The saturation field of the spin-2 Heisenberg J₁–J₂ chain

Each site n ∈ ℤ has a spin Sₙ of length 2 (ħ = 1), and

H = H₀ − h Sᶻ_total, with H₀ = Σₙ [Sₙ·Sₙ₊₁ + 0.5 Sₙ·Sₙ₊₂].

Bracket h_sat, the least h at which the polarized state is a ground state.

Upper bounds are rounded up, after adding a tiny safety margin.

The polarized state has ⟨H₀⟩ = 4 + 0.5 × 4 = 6 per site. A magnon (one spin lowered by a step) of momentum k costs h + T(k), with T(k) = −6 + 4 cos k + 2 cos 2k.

With u = cos k, h + T = h + 4u² + 4u − 8. This is h at k = 0 and h − 8 at k = π. Over all k, the largest root in h occurs at cos k = −1/2. Below it a magnon lowers the energy, so h_sat ≥ h₁ = 9, where h + T = 4(u + 0.5)².

For each spin let ν = s − Sᶻ and β = S⁺/√(2s). Then, summing the quadratic form over sites, H = const + β†(h + T)β + V, with

V = Σₙ [νₙνₙ₊₁ + 0.5 νₙνₙ₊₂ + (h − 6) νₙ(νₙ − 1)/4].

At h = 9, with |A|² = A†A, β†(h + T)β = Σₙ [(1/4) |S⁺ₙ + S⁺ₙ₊₁ + S⁺ₙ₊₂|²]. Every part is nonnegative at h₁, so h_sat = h₁ exactly.

For comparison, H is the sum of the translates of

K = (1/2) (S₁·S₂ + S₂·S₃ + S₁·S₃) − h[(1/3) (Sᶻ₁ + Sᶻ₂ + Sᶻ₃)],

whose polarized state lies below all its states with 1, 2, 3 and 4 magnons beyond h ≈ 9.00000, 8.250, 7.500 and 6.750 respectively (no larger number needs more than the highest of these), so h_sat ≤ 9.00001.

With coupling g on Sₙ·Sₙ₊₂, the cluster S₁S₂S₃ confirms each h₁ as h_sat to 0.00001:

g | h₁ | reached at
−0.5 | 8 | k = π
0.25 | 8 | k = π
0.75 | 32/3 | cos k = −1/3
1 | 12.5 | cos k = −1/4
1.5 | 49/3 | cos k = −1/6
2 | 20.25 | cos k = −1/8